Ground-state bootstrap of coupled anharmonic modes

On the whole of ℝ², with ħ = 1, H = ½(p_x² + p_y²) + V and
  V = −x² + x⁴ − 0.5y² + y⁴ + 0.25x²y + 0.1y³.
Bound the ground energy E₀ on both sides.

Bounds, including derived ones, are rounded outwards (lower ones down, upper ones up). Widths, growth factors and percentages come from the printed numbers, and keep two significant digits.

The ground state is invariant under x → −x. The partial derivatives of V are
  V_x = 4x³ + 0.5xy − 2x
  V_y = 4y³ + 0.25x² + 0.3y² − y
Stationarity, ⟨[H, O]⟩ = 0, gives
  O = xp_x: ⟨p_x²⟩ = 4⟨x⁴⟩ + 0.5⟨x²y⟩ − 2⟨x²⟩
  O = yp_y: ⟨p_y²⟩ = 4⟨y⁴⟩ + 0.25⟨x²y⟩ + 0.3⟨y³⟩ − ⟨y²⟩
  O = p_y: 4⟨y³⟩ + 0.25⟨x²⟩ + 0.3⟨y²⟩ − ⟨y⟩ = 0
So E₀ = ⟨ε⟩, with ε = 3x⁴ + 3y⁴ + 0.625x²y + 0.25y³ − 2x² − y².

Every state has ⟨O†O⟩ ≥ 0, and the ground state also has ⟨O†[H, O]⟩ ≥ 0, as O cannot lower its energy. For O = ∂_x + W, with a polynomial W, these are ⟨P⟩ ≥ 0 and ⟨N⟩ ≥ 0, where
  P = xV_x + W² − W_x, N = ½V_xx − 2WV_x + 0.5|∇W|², and likewise in the other variables.

From below:
  O = ∂_x + 0.8x: P₁ = 4x⁴ + 0.5x²y − 1.36x² − 0.8
  O = ∂_y + y + 0.2x² − 0.2y²: P₂ = 0.04x⁴ − 0.08x²y² + 4.04y⁴ + 0.65x²y − 0.1y³ + 0.4y − 1
  ε − 0.5P₁ − 0.5P₂ = 0.98x⁴ + 0.04x²y² + 0.98y⁴ + 0.05x²y + 0.3y³ − 1.32x² − y² − 0.2y + 0.9
This equals 0.17 + vᵀGv, where the positive pivots of G's Gaussian elimination show that it is a sum of squares:
  v = (y², x², y, 1), G = [0.98, 0.02, 0.15, −0.52; 0.02, 0.98, 0.025, −0.66; 0.15, 0.025, 0.04, −0.1; −0.52, −0.66, −0.1, 0.73], pivots ≈ 0.98, 0.98, 0.017, 0.022
Hence E₀ ≥ 0.17.

From above:
  O = ∂_x + 3x: N₃ = −24x⁴ − 3x²y + 18x² + 0.25y + 3.5
  O = ∂_y + 2.8y: N₄ = −22.4y⁴ − 1.4x²y − 1.68y³ + 11.6y² + 0.3y + 3.42
  −ε − 0.13N₃ − 0.16N₄ + 0.03V_y = 0.12x⁴ + 0.584y⁴ − 0.011x²y + 0.1388y³ − 0.3325x² − 0.847y² − 0.1105y − 1.0022
This equals −1.6 + vᵀGv:
  v = (y², x², y, 1), G = [0.584, 0, 0.0694, −0.44; 0, 0.12, −0.0055, −0.16625; 0.0694, −0.0055, 0.033, −0.05525; −0.44, −0.16625, −0.05525, 0.5978], pivots ≈ 0.58, 0.12, 0.025, 0.031
Hence E₀ ≤ 1.6.

Give weight 1 to x and y and weight 2 to each momentum. Both conditions, for all O up to a total weight, and stationarity, for products of two such O, form a semidefinite program in the moments. Its least and greatest ⟨H⟩ bound E₀, and its duals are checked exactly. The width between the bounds is relative to the zero-point energy, E₀ − min V ≈ 1.25.

constraints | free moments | lower | upper | width | seconds
⟨V⟩ with position moments only | 8 | −0.4027 | none | — | 0.02
weight 2, without ⟨O†[H, O]⟩ ≥ 0 | 7 | 0.20 | none | — | 0.03
weight 2 (8 operators) | 10 | 0.20 | 1.52 | 1.1 | 0.05
weight 3 (16 operators) | 20 | 0.832 | 0.98 | 0.12 | 0.09
weight 4 (30 operators) | 30 | 0.844603 | 0.8491 | 0.0036 | 0.2
weight 5 (50 operators) | 48 | 0.84467753 | 0.844694 | 1.3×10⁻⁵ | 0.6
weight 6 (80 operators) | 65 | 0.84467786 | 0.84467802 | 1.3×10⁻⁷ | 2

Trial states give E₀ ≤ 0.84562 (Hartree product) and E₀ ≤ 0.84467788 (44 oscillator states a variable). The bootstrap's upper bound passes the first at weight 5.

With constraints left out at weight 4, each bound's distance from the opposite end of the best interval, [0.84467786, 0.84467788], grows by the factor in brackets:

restriction | lower | upper
no O above weight 2 mixes variables | 0.84457 (×1.4) | 0.8523 (×1.7)
⟨O†O⟩ only without momenta | 0.39 (×6100) | 1.12 (×62)
⟨O†O⟩ only to weight 3 | 0.833 (×160) | 0.915 (×16)
no O of weight 4 acts on x | 0.8367 (×110) | 0.931 (×20)
no O of weight 4 acts on y | 0.8406 (×54) | 0.891 (×10)

The same constraints bound other means. The further columns are uncertified.

mean of | certified at weight 4 | a loose optimum at weight 2, without ⟨O†[H, O]⟩ ≥ 0 | Hartree product state
y | [−0.0788, −0.0764] | −0.063 | −0.078
x² | [0.3807, 0.3867] | 0.65 | 0.39
y² | [0.3313, 0.3336] | 0.50 | 0.33
x²y² | [0.1268, 0.1311] | 0.33 | 0.13
x⁴ | [0.3703, 0.3743] | 0.43 | 0.37
p_x² | [0.7017, 0.7061] | 0.38 | 0.70

O = x − 0.05xy − 0.11x³ has zero mean, ⟨O[H, O]⟩ ≤ 0.3988 and ⟨O²⟩ ≥ 0.309, so E₁ − E₀ ≤ 1.291 (diagonalization gives 1.262). A Gaussian with variances 0.34 and 0.31, centred at (0, −0.07), gives E₀ ≤ 0.9052, above the best upper bound by 4.8% of the zero-point energy. The harmonic approximation min V + ½Σω, with min V ≈ −0.403 and ω ≈ 1.68, 2.16, gives 1.517, which is provably too high.